Classical Heisenberg spins on the honeycomb lattice, with J₁ and J₃

The infinite honeycomb lattice consists of the integer points (x, y) with x − y not divisible by 3, with metric R² = x² + xy + y². Each site has a classical unit vector S in three dimensions, and H = Σ J Sᵢ·Sⱼ, counting each pair once, with couplings labelled by symmetry class.

class | R² | example | pairs per site
1 | 1 | (1,0) to (0,1) | 3/2
3 | 4 | (−1,0) to (1,0) | 3/2

Bound the ground-state energy per site, E₀, for (J₁, J₃) = (5, −3), (12, −1), (2, −1) and (−10, 11).

Lower bounds given as decimals are rounded down. The field that saturates the spins is rounded up, and gaps come from the printed bounds.

The Luttinger–Tisza method relaxes |S| = 1 on every site to ⟨|S|²⟩ = 1 on average. The energy is then a quadratic form in Fourier modes, so E₀ ≥ min λ(k), where λ is the lowest eigenvalue of Λ = ½ Σ J e^(ik·r), summed over the separations r from one sublattice to another. Here k·r = ux + vy, and the sublattices are those of (0,1) and (1,0). The nonzero upper entries are
Λ₁₂ = (1/2)J₁(e^(i(u−v)) + e^(iv) + e^(−iu)) + (1/2)J₃(e^(2iu) + e^(−2iv) + e^(i(−2u+2v)))

Symmetric points of the zone, with some exact eigenvalues, are:
k₁ = (0°, 0°): (−3J₁ − 3J₃)/2, (3J₁ + 3J₃)/2
k₂ = (120°, 0°): 0 (×2)
k₃ = (120°, 60°): (J₁ − 3J₃)/2, (3J₃ − J₁)/2

For (5, −3), in terms of each class's mean C = ⟨Sᵢ·Sⱼ⟩, the energy per site is E = (15/2)C₁ − (9/2)C₃ ≥ −12.
In floating point, λ = −3, 0, −7 at the symmetric points. The least found is −7, at k₃. A grid of N steps along each reciprocal period misses at most B(2π/N)²/8, where B sums bounds on Λ's second derivatives in those phases. With B = 34/3, the grids N = 8, 64, 8192 (refined only where needed, in interval arithmetic) each have the least λ = −7, and so prove E₀ ≥ −7.88, −7.014, −7.0001, in 0.2 s.
Collinear spins at azimuth k·r + φ on the site at r (one φ for each sublattice), with k = (−60°, 60°), φ = (0°, 120°), all at polar angle 90° (as whenever none is given), have C = (−1/3, 1) and E = −7. So −7.0001 ≤ E₀ ≤ −7. Relative to the size of the upper bound, the gaps were 71% (bonds) and 0.0014% (Luttinger–Tisza, all from the grid and rounding). The lower bound used only ⟨|S|²⟩ = 1, so it holds for every mode. The uniform mode has eigenvalue 3, so at magnetization M, E ≥ −7.0001 + 10.0001M², and a field h ≥ 20.01, which adds −hM, saturates the spins.

For (12, −1), E = 18C₁ − (3/2)C₃ ≥ −39/2. A squared sum of the spins a, b, c, … of a cluster is never negative, and averaging it over the cluster's symmetry images constrains these means. Brackets give the classes of its pairs. Elaborate squares can do better than simple ones, but are listed only where they match the best bound from λ.
On the 4-site cluster a (1,0), b (2,0), c (0,1), d (1,2) [ab, ac in class 1; bc, bd, cd in a further class 2, with R² = 3; ad in 3], ⟨|3a + 2b + 2c − d|²⟩ = 18 + 24C₁ − 6C₃, so L₁ = 3 + 4C₁ − C₃ ≥ 0. So E + 33/2 = (3/2)L₁ + 12(1 + C₁) ≥ 0.
Here λ = −33/2, 0, −15/2 at the symmetric points. The least found is −33/2, at k₁.
Collinear spins with k = (0°, 0°), φ = (0°, 180°) have C = (−1, −1) and E = −33/2. So E₀ = −33/2. The gaps were 18% (bonds) and 0 (squares).

For (2, −1), E = 3C₁ − (3/2)C₃ ≥ −9/2. Better, E + 3 = (3/4)L₁ + (3/4)(1 − C₃) ≥ 0.
Here λ = −3/2, 0, −5/2 at the symmetric points. The least found is −5/2, at k₃. With B = 4, the grids N = 8, 64, 8192 each have the least λ = −5/2, and so prove E₀ ≥ −2.81, −2.5049, −2.5001.
Collinear spins with k = (120°, 60°), φ = (0°, 120°) have C = (−1/3, 1) and E = −5/2. So −2.5001 ≤ E₀ ≤ −5/2. The gaps were 80% (bonds), 20% (squares) and 0.0040% (Luttinger–Tisza, all from the grid and rounding).

For (−10, 11), E = −15C₁ + (33/2)C₃ ≥ −63/2.
Here λ = −3/2, 0, −43/2 at the symmetric points. The least found is −43/2, at k₃. With B = 36, the grids N = 8, 64, 8192 each have the least λ = −43/2, and so prove E₀ ≥ −24.3, −21.544, −21.5001.
Collinear spins with k = (120°, 60°), φ = (0°, −60°) have C = (1/3, −1) and E = −43/2. So −21.5001 ≤ E₀ ≤ −43/2. The gaps were 47% (bonds) and 0.00047% (Luttinger–Tisza, all from the grid and rounding).